A ground-state mean from energy bounds: the Ising model in a tilted field on an infinite zigzag ladder

Each site has a spin ½ with Pauli matrices X, Y, Z, and a string is a product of these. H is the sum of h over all shifts of the site numbers by multiples of 2. Its ground-state energy is e₀ for each copy of h. Enclose ⟨O⟩ in any ground state that those shifts leave unchanged, for
  (a) h = −3Z₁Z₂ − 2Z₁Z₃ − Z₂Z₃ − 2Z₂Z₄ − 2X₁ − 2X₂ − Z₁ − Z₂
    O = Z₁Z₂ + Z₁Z₃ + Z₂Z₃ + Z₂Z₄
  (b) h = −3Z₁Z₂ − 3Z₁Z₃ − 4Z₂Z₃ − 4Z₂Z₄ − 5X₁ − 4X₂ − Z₁ − Z₂
    O = X₁ + X₂
  (c) h = −4Z₁Z₂ − Z₁Z₃ − 2Z₂Z₃ − Z₂Z₄ − X₁ − X₂ − 2Z₁ − Z₂
    O = Z₁ + Z₂

Bounds are rounded outwards (lower ones down, upper ones up). Percentages come from the rounded numbers as printed.

(a) For an upper bound, take these blocks side by side (unnormalized, with Z = 1 on ↑), repeated every two sites:
  7|↑⟩ + |↓⟩ on site 1, with ⟨X₁⟩ = 7/25, ⟨Z₁⟩ = 24/25
  7|↑⟩ + |↓⟩ on site 2, with ⟨X₂⟩ = 7/25, ⟨Z₂⟩ = 24/25
A term's mean is the product of its parts' means in the blocks. This gives ⟨h⟩ = −3·(24/25)·(24/25) − 2·(24/25)·(24/25) − (24/25)·(24/25) − 2·(24/25)·(24/25) − 2·(7/25) − 2·(7/25) − 24/25 − 24/25 = −10.4128.

From here on, consider only states that H's shifts leave unchanged, so that a string and its shifts have the same mean. If K = h + λO has ⟨K⟩ ≥ L in every such state, then in a ground state λ⟨O⟩ is at least L minus the trial energy.

For λ = 1, K = −2Z₁Z₂ − Z₁Z₃ − Z₂Z₄ − 2X₁ − 2X₂ − Z₁ − Z₂. On any set of mutually anticommuting strings P, Σ⟨P⟩² ≤ 1, because the operator Σ⟨P⟩P has the mean Σ⟨P⟩² and squares to that same number. These inequalities can be added with weights. The weighted sets
  1 × {X₁, Z₁}
  1 × {X₂, Z₂}
  1 × {Z₁Z₂, X₁}
  1 × {Z₁Z₂, X₂}
  1 × {Z₁Z₃, X₁}
  1 × {Z₂Z₄, X₂}
add up to 2⟨Z₁Z₂⟩² + ⟨Z₁Z₃⟩² + ⟨Z₂Z₄⟩² + 3⟨X₁⟩² + 3⟨X₂⟩² + ⟨Z₁⟩² + ⟨Z₂⟩² ≤ 6. By Cauchy–Schwarz, with each squared coupling divided by its coefficient in that sum,
  ⟨K⟩² ≤ 6·(4/2 + 1 + 1 + 4/3 + 4/3 + 1 + 1) = 52,
so ⟨O⟩ ≥ (−√52 + 10.4128) ≥ 3.201.

For λ = −4, K = −7Z₁Z₂ − 6Z₁Z₃ − 5Z₂Z₃ − 6Z₂Z₄ − 2X₁ − 2X₂ − Z₁ − Z₂. The weighted sets
  1 × {X₁, Z₁}
  1 × {X₂, Z₂}
  6 × {Z₁Z₂, X₁}
  1 × {Z₁Z₂, X₂}
  6 × {Z₁Z₃, X₁}
  5 × {Z₂Z₃, X₂}
  6 × {Z₂Z₄, X₂}
add up to 7⟨Z₁Z₂⟩² + 6⟨Z₁Z₃⟩² + 5⟨Z₂Z₃⟩² + 6⟨Z₂Z₄⟩² + 13⟨X₁⟩² + 13⟨X₂⟩² + ⟨Z₁⟩² + ⟨Z₂⟩² ≤ 26. By Cauchy–Schwarz,
  ⟨K⟩² ≤ 26·(49/7 + 36/6 + 25/5 + 36/6 + 4/13 + 4/13 + 1 + 1) = 692,
so ⟨O⟩ ≤ (√692 − 10.4128)/4 ≤ 3.974.

Hence 3.201 ≤ ⟨O⟩ ≤ 3.974, which is 9.7% of [−4, 4]. Numerically (uncertified, on a ring of 12 sites) ⟨O⟩ ≈ 3.801.

(b) For an upper bound, take these blocks side by side, repeated every two sites:
  5|↑⟩ + |↓⟩ on site 1, with ⟨X₁⟩ = 5/13, ⟨Z₁⟩ = 12/13
  7|↑⟩ + |↓⟩ on site 2, with ⟨X₂⟩ = 7/25, ⟨Z₂⟩ = 24/25
This gives ⟨h⟩ = −3·(12/13)·(24/25) − 3·(12/13)·(12/13) − 4·(24/25)·(12/13) − 4·(24/25)·(24/25) − 5·(5/13) − 4·(7/25) − 12/13 − 24/25 ≤ −17.3718.

For λ = 3, K = −3Z₁Z₂ − 3Z₁Z₃ − 4Z₂Z₃ − 4Z₂Z₄ − 2X₁ − X₂ − Z₁ − Z₂. The weighted sets
  1 × {X₁, Z₁}
  1 × {X₂, Z₂}
  3 × {Z₁Z₂, X₁}
  3 × {Z₁Z₃, X₁}
  4 × {Z₂Z₃, X₃}
  4 × {Z₂Z₄, X₂}
add up to 3⟨Z₁Z₂⟩² + 3⟨Z₁Z₃⟩² + 4⟨Z₂Z₃⟩² + 4⟨Z₂Z₄⟩² + 11⟨X₁⟩² + 5⟨X₂⟩² + ⟨Z₁⟩² + ⟨Z₂⟩² ≤ 16. By Cauchy–Schwarz,
  ⟨K⟩² ≤ 16·(9/3 + 9/3 + 16/4 + 16/4 + 4/11 + 1/5 + 1 + 1) = 14576/55,
so ⟨O⟩ ≥ (−√(14576/55) + 17.3718)/3 ≥ 0.364.

For λ = −4, K = −3Z₁Z₂ − 3Z₁Z₃ − 4Z₂Z₃ − 4Z₂Z₄ − 9X₁ − 8X₂ − Z₁ − Z₂. The weighted sets
  1 × {X₁, Z₁}
  1 × {X₂, Z₂}
  3 × {Z₁Z₂, X₁}
  3 × {Z₁Z₃, X₁}
  3 × {Z₂Z₃, X₂}
  1 × {Z₂Z₃, X₃}
  4 × {Z₂Z₄, X₂}
add up to 3⟨Z₁Z₂⟩² + 3⟨Z₁Z₃⟩² + 4⟨Z₂Z₃⟩² + 4⟨Z₂Z₄⟩² + 8⟨X₁⟩² + 8⟨X₂⟩² + ⟨Z₁⟩² + ⟨Z₂⟩² ≤ 16. By Cauchy–Schwarz,
  ⟨K⟩² ≤ 16·(9/3 + 9/3 + 16/4 + 16/4 + 81/8 + 64/8 + 1 + 1) = 546,
so ⟨O⟩ ≤ (√546 − 17.3718)/4 ≤ 1.499.

Hence 0.364 ≤ ⟨O⟩ ≤ 1.499, which is 28% of [−2, 2]. Numerically ⟨O⟩ ≈ 0.611.

(c) For an upper bound, take the uniform mixture with Z₁ = Z₁Z₂ = 1, repeated every two sites. Only products of the fixed strings have nonzero means, so ⟨Z₁Z₃⟩ = ⟨Z₂Z₃⟩ = ⟨Z₂Z₄⟩ = ⟨Z₂⟩ = 1, ⟨X₁⟩ = ⟨X₂⟩ = 0. This gives ⟨h⟩ = −4 − 1 − 2 − 1 − 2 − 1 = −11.

For λ = 1, K = −4Z₁Z₂ − Z₁Z₃ − 2Z₂Z₃ − Z₂Z₄ − X₁ − X₂ − Z₁. The weighted sets
  2 × {X₁, Z₁}
  5 × {Z₁Z₂, X₁}
  3 × {Z₁Z₂, X₂}
  2 × {Z₁Z₃, X₁}
  4 × {Z₂Z₃, X₂}
  2 × {Z₂Z₄, X₂}
add up to 8⟨Z₁Z₂⟩² + 2⟨Z₁Z₃⟩² + 4⟨Z₂Z₃⟩² + 2⟨Z₂Z₄⟩² + 9⟨X₁⟩² + 9⟨X₂⟩² + 2⟨Z₁⟩² ≤ 18. By Cauchy–Schwarz,
  ⟨K⟩² ≤ 18·(16/8 + 1/2 + 4/4 + 1/2 + 1/9 + 1/9 + 1/2) = 85,
so ⟨O⟩ ≥ (−√85 + 11) ≥ 1.780.

From above we keep the trivial ⟨O⟩ ≤ 2.

Hence 1.780 ≤ ⟨O⟩ ≤ 2.000, which is 5.5% of [−2, 2]. Numerically ⟨O⟩ ≈ 1.989.